Choosing moments to bound the energy of an open chain of 14 sites in the attractive Hubbard model

The 14 sites have one orbital each, and the 13 bonds are 1–2–…–14. The Hamiltonian is H = −t Σ hᵢⱼ + U Σ nᵢ↑nᵢ↓, where hᵢⱼ = Σσ (c†ᵢσ cⱼσ + h.c.) hops along a bond. Here t = 1 and U = −4, so energies are in units of t.

E₀ is the lowest energy of this finite lattice model with 14 electrons. Which of 10 families of constraints raise a lower bound on it most?

Bounds are rounded outwards (lower ones down, upper ones up). Unless stated otherwise, gaps and percentages come from the printed numbers.

The one-electron levels are ±1.956, ±1.827, ±1.618, ±1.338, ±1, ±0.618 and ±0.209, so 14 free electrons close a shell below a gap of 0.418, at a total of −17.13. With the interaction, the best determinant found gives E₀ ≤ −34.1252, and a matrix-product state of bond dimension 200 gives E₀ ≤ −35.6723. Their difference, 1.5471, serves as the correlation energy.

A ground state makes the matrix ⟨A†B⟩ positive semidefinite for A, B in any list of operators, and has ⟨A†(Σnᵢ − 14)⟩ = 0, so the least ⟨H⟩ under these conditions is a lower bound. The first list has 1, cᵢσ, nᵢ, nᵢ↑nᵢ↓, cᵢ↑cᵢ↓, the spins Sᵢ and their adjoints. Averaging over spin rotations, particle–hole conjugation and the twofold symmetry of H leaves 231 unknown moments, and the bound is −45.1336, which up to rounding is the free value plus U for seven pairs. No state has the optimal moments found. They make site 2 empty, single and double with probabilities p₀ = 0.500, p₁ = 0.000 and p₂ = 0.500, for which Cauchy–Schwarz limits √(⟨h₁₂⟩² + ⟨h₂₃⟩²) to √(8p₁)(√p₀ + √p₂) = 0.00, yet they have √(1.707² + 1.009²) = 1.98.

At site 2 the equations of motion are
  [c₂↑, H] = −c₁↑ − c₃↑ − 4n₂↓c₂↑,
  [n₂↓c₂↑, H] = −4n₂↓c₂↑ − (n₂↓c₁↑ − S⁻₂c₁↓ + c†₁↓c₂↑c₂↓) − (n₂↓c₃↑ − S⁻₂c₃↓ + c†₃↓c₂↑c₂↓).
They suggest some of these 10 candidates, each taken together with adjoints, spin-rotated images and i ↔ j:
- Hubbard operators: nᵢ↓cᵢ↑ on the 14 sites
- hops: Σσ c†ᵢσ cⱼσ on the 13 bonds
- triplet pairs: cᵢ↑cⱼ↑ on the 13 bonds
- spin-dressed electrons: Sᶻᵢcⱼ↑ + S⁻ᵢcⱼ↓ on the 13 bonds
- charge-dressed electrons: nᵢcⱼ↑ on the 13 bonds
- pair-dressed holes: c†ⱼ↓cᵢ↑cᵢ↓ on the 13 bonds
- exchange operators: Sᵢ·Sⱼ on the 13 bonds
- distant charge dressings: nᵢcₖ↑ on the 12 pairs i, k two bonds apart
- three-site operators: the spin-½ parts of c†cc, one factor per site, on the 12 connected triples
- stationarity conditions: ⟨[H, A†B]⟩ = 0, true of any eigenstate, for A and B of the form cᵢ↑ or nᵢ↓cᵢ↑

Each round tries every candidate left. The table gives the share of the remaining gap that it closes, and the best is kept. A row ends when its family is kept, and too large means over 3500 moments. We stop after six rounds. Figures for sets whose bounds aren't printed use unrounded values.

candidate | round 1 | round 2 | round 3 | round 4 | round 5 | round 6
Hubbard operators | 87%
hops | 53% | 0% | 1% | 0% | 0.1% | too large
triplet pairs | 0% | 0% | 0% | 0% | 0% | 0%
spin-dressed electrons | 56% | 17% | 34% | 24%
charge-dressed electrons | 0% | 18%
pair-dressed holes | 0% | 15% | 55%
exchange operators | 0% | 0% | 0% | 0% | 0% | too large
distant charge dressings | 0% | 12% | 28% | 9% | 14% | too large
three-site operators | 0% | 16% | 29% | 23% | 44%
stationarity conditions | 0% | 0% | 0.4% | 0.3% | 7% | 7%

round | added | moments | largest block | seconds for the kept set | E₀ ≥ | gap/correlation energy
1 | Hubbard operators | 301 | 14 | 0.06 | −36.9281 | 81%
2 | charge-dressed electrons | 535 | 27 | 0.2 | −36.7007 | 66%
3 | pair-dressed holes | 901 | 40 | 0.5 | −36.1349 | 30%
4 | spin-dressed electrons | 1399 | 53 | 1.2 | −36.0261 | 23%
5 | three-site operators | 3395 | 89 | 15 | −35.8705 | 13%
6 | stationarity conditions | 3395 | 89 | 12 | −35.8558 | 12%

The pair-dressed holes work together with the charge-dressed electrons: they raise the bound by 0.183 in round 2, but by 0.5658 in round 3. Once the Hubbard operators are in, the gain from spin-dressed electrons falls from 5.273 to 0.212. Leaving one family out of the final set multiplies its gap by 4.7 (Hubbard operators), 2.1 (charge-dressed electrons), 1.69 (pair-dressed holes), 1.55 (spin-dressed electrons), 1.78 (three-site operators) and 1.08 (stationarity conditions).

Here are some uncertified moments of the optima found, beside the symmetry-averaged trial state's. Spin correlations are left out where the energy needn't fix them yet.

moment | round 1 | round 2 | round 6 | trial state
⟨n₁↑n₁↓⟩ | 0.442 | 0.438 | 0.433 | 0.429
⟨n₂↑n₂↓⟩ | 0.402 | 0.399 | 0.401 | 0.401
⟨n₃↑n₃↓⟩ | 0.414 | 0.413 | 0.404 | 0.403
⟨n₄↑n₄↓⟩ | 0.410 | 0.408 | 0.401 | 0.399
⟨n₅↑n₅↓⟩ | 0.411 | 0.409 | 0.402 | 0.400
⟨n₆↑n₆↓⟩ | 0.411 | 0.408 | 0.402 | 0.399
⟨n₇↑n₇↓⟩ | 0.411 | 0.408 | 0.402 | 0.400
⟨h₁₂⟩ | 1.213 | 1.223 | 1.210 | 1.274
⟨h₂₃⟩ | 0.986 | 0.955 | 0.832 | 0.752
⟨h₃₄⟩ | 1.050 | 1.052 | 1.090 | 1.155
⟨h₄₅⟩ | 1.030 | 1.012 | 0.902 | 0.815
⟨h₅₆⟩ | 1.037 | 1.035 | 1.071 | 1.124
⟨h₆₇⟩ | 1.034 | 1.023 | 0.913 | 0.833
⟨h₇₈⟩ | 1.035 | 1.033 | 1.068 | 1.116
⟨S₁·S₂⟩ | – | – | −0.089 | −0.094
⟨S₂·S₃⟩ | – | – | −0.053 | −0.046
⟨S₃·S₄⟩ | – | – | −0.076 | −0.081
⟨S₄·S₅⟩ | – | – | −0.059 | −0.051
⟨S₅·S₆⟩ | – | – | −0.074 | −0.078
⟨S₆·S₇⟩ | – | – | −0.060 | −0.053

With the multipliers checked in interval arithmetic, the families kept give −35.8558 ≤ E₀ ≤ −35.6723. For other values of U, here is the bracket with the first list and Hubbard operators, and the share of it that one more family closes.

U | −8 | −2 | 1 | 2 | 4 | 8 | 16
E₀ ≤ | −60.382 | −25.279 | −13.916 | −11.279 | −7.672 | −4.382 | −2.284
E₀ ≥ | −61.652 | −25.982 | −14.177 | −11.982 | −8.929 | −5.652 | −3.119
hops | 0% | 0% | 0% | 0% | 0% | 0% | 0%
triplet pairs | 0% | 0% | 0% | 0% | 0% | 0% | 0%
spin-dressed electrons | 12% | 21% | 50% | 53% | 53% | 54% | 57%
charge-dressed electrons | 18% | 17% | 17% | 17% | 18% | 19% | 16%
pair-dressed holes | 17% | 13% | 10% | 9% | 8% | 5% | 2%
exchange operators | 0% | 0% | 0% | 0% | 0% | 0% | 0%
distant charge dressings | 7% | 17% | 16% | 10% | 4% | 1% | 0.1%
three-site operators | 12% | 14% | 13% | 14% | 15% | 11% | 5%
stationarity conditions | 0% | 0% | 0% | 0% | 0% | 0% | 0%